A bound from hypervirial identities for a quadratic-plus-cubic potential on the half-line

(a) A particle on the half-line x > 0, with ψ(0) = 0, has H = −d²/dx² + V with V = x³/4 + x²/4 (ħ²/2m = 1). E₀ is its lowest energy. Bound E₀ from below using only the relations between the moments of an eigenstate.
(b) As in (a), with V = x³/4 + 4x².
(c) As in (a), with V = x³/4 + 9x².

Bounds are rounded outwards (lower ones down, upper ones up). Gaps and percentages come from the rounded numbers as printed.

(a) Writing ψ = xf(x) makes f a radial function in 3 dimensions, with ∇²f = f″ + 2f′/x and weight x².

In an eigenstate the commutator of H with xⁿ⁺¹ d/dx averages to zero. Eliminating f′² by the equation of motion leaves E⟨xⁿ⟩ = ⟨xⁿV + xⁿ⁺¹V′/(2n + 2)⟩ − (n(n − 1)/4)⟨xⁿ⁻²⟩. A combination of these reads E⟨w⟩ = ⟨wU⟩, and if its weight w(x) is positive then E ≥ inf U.

Here
  n = 1: E⟨x⟩ = ⟨7x⁴/16 + 3x³/8⟩
  n = 2: E⟨x²⟩ = ⟨3x⁵/8 + x⁴/3 − 1/2⟩
  n = 3: E⟨x³⟩ = ⟨11x⁶/32 + 5x⁵/16 − 3x/2⟩
The weight w = x³ − 13x²/4 + 11x/4 = x(x − 13/8)² + 7x/64 gives wU = 11x⁶/32 − 29x⁵/32 + 23x⁴/192 + 33x³/32 − 3x/2 + 13/8, and
  x(4x² − 13x + 11)(U − 9/8) = 11x⁶/8 − 29x⁵/8 + 23x⁴/48 − 3x³/8 + 117x²/8 − 147x/8 + 13/2 = (x − 2/3)²[x(x − 5/3)²(11x/8 + 67/24) + (427/144)(x − 110/61)² + 7237/39528] + 2(x − 1)² + 7x/216 + 97/729 ≥ 0
so E₀ ≥ 9/8 > 1.12.

Upper bound. The mean energy of any trial state is at least E₀. The state f = e^(−a²x²/2) has ⟨xⁿ⁺²⟩/⟨xⁿ⟩ = (n + 3)/(2a²) and ⟨x⟩ = 2/(√π·a), and kinetic energy 3a²/2. So ⟨H⟩ = 3a²/2 + 1/(√π·a³) + 3/(8a²), which has a minimum near a = 0.957, and a = 1 gives E₀ ≤ 3/2 + 1/√π + 3/8 = 15/8 + 1/√π < 2.44.

So 1.12 ≤ E₀ ≤ 2.44, a gap of 54% of the zero-point energy. Numerically (uncertified) E₀ ≈ 2.423. On the same scale the lower bound misses it by 54%, and the upper by 0.70%.

(b) Here
  n = 1: E⟨x⟩ = ⟨7x⁴/16 + 6x³⟩
  n = 2: E⟨x²⟩ = ⟨3x⁵/8 + 16x⁴/3 − 1/2⟩
  n = 3: E⟨x³⟩ = ⟨11x⁶/32 + 5x⁵ − 3x/2⟩
The weight w = x³ − 43x²/20 + 6x/5 = x(x − 43/40)² + 71x/1600 gives wU = 11x⁶/32 + 671x⁵/160 − 1313x⁴/120 + 36x³/5 − 3x/2 + 43/40, and
  x(20x² − 43x + 24)(U − 17/5) = 55x⁶/8 + 671x⁵/8 − 1313x⁴/6 + 76x³ + 731x²/5 − 558x/5 + 43/2 = (x − 2/5)²[(x − 6/5)²(55x²/8 + 847x/8 + 953/30) + 64(x − 21/20)² + 17x/15 + 1/125] + 8(x − 3/5)² + 332x/1875 + 63/6250 ≥ 0
so E₀ ≥ 17/5 = 3.4.

Upper bound. The state f = e^(−a²x²/2) has ⟨xⁿ⁺²⟩/⟨xⁿ⟩ = (n + 3)/(2a²) and ⟨x⟩ = 2/(√π·a), and kinetic energy 3a²/2. So ⟨H⟩ = 3a²/2 + 1/(√π·a³) + 6/a², which has a minimum near a = 1.45, and a = 3/2 gives E₀ ≤ 27/8 + 8/(27√π) + 8/3 < 6.21.

So 3.40 ≤ E₀ ≤ 6.21, a gap of 45% of the zero-point energy. Numerically (uncertified) E₀ ≈ 6.192. On the same scale the lower bound misses it by 45%, and the upper by 0.29%.

(c) Here
  n = 1: E⟨x⟩ = ⟨7x⁴/16 + 27x³/2⟩
  n = 2: E⟨x²⟩ = ⟨3x⁵/8 + 12x⁴ − 1/2⟩
  n = 3: E⟨x³⟩ = ⟨11x⁶/32 + 45x⁵/4 − 3x/2⟩
The weight w = x³ − 8x²/5 + 7x/10 = x(x − 4/5)² + 3x/50 gives wU = 11x⁶/32 + 213x⁵/20 − 3023x⁴/160 + 189x³/20 − 3x/2 + 4/5, and
  x(10x² − 16x + 7)(U − 14/3) = 55x⁶/16 + 213x⁵/2 − 3023x⁴/16 + 287x³/6 + 224x²/3 − 143x/3 + 8 = (x − 4/5)²[(x − 2/5)²(55x²/16 + 459x/4 + 625/8) + 19x²/16 + 1093x/1200] + 113x³/400 + 16x²/25 ≥ 0
so E₀ ≥ 14/3 > 4.66.

Upper bound. The state f = e^(−a²x²/2) has ⟨xⁿ⁺²⟩/⟨xⁿ⟩ = (n + 3)/(2a²) and ⟨x⟩ = 2/(√π·a), and kinetic energy 3a²/2. So ⟨H⟩ = 3a²/2 + 1/(√π·a³) + 27/(2a²), which has a minimum near a = 1.75, and a = 5/3 gives E₀ ≤ 25/6 + 27/(125√π) + 243/50 < 9.15.

So 4.66 ≤ E₀ ≤ 9.15, a gap of 49% of the zero-point energy. Numerically (uncertified) E₀ ≈ 9.107. On the same scale the lower bound misses it by 49%, and the upper by 0.47%.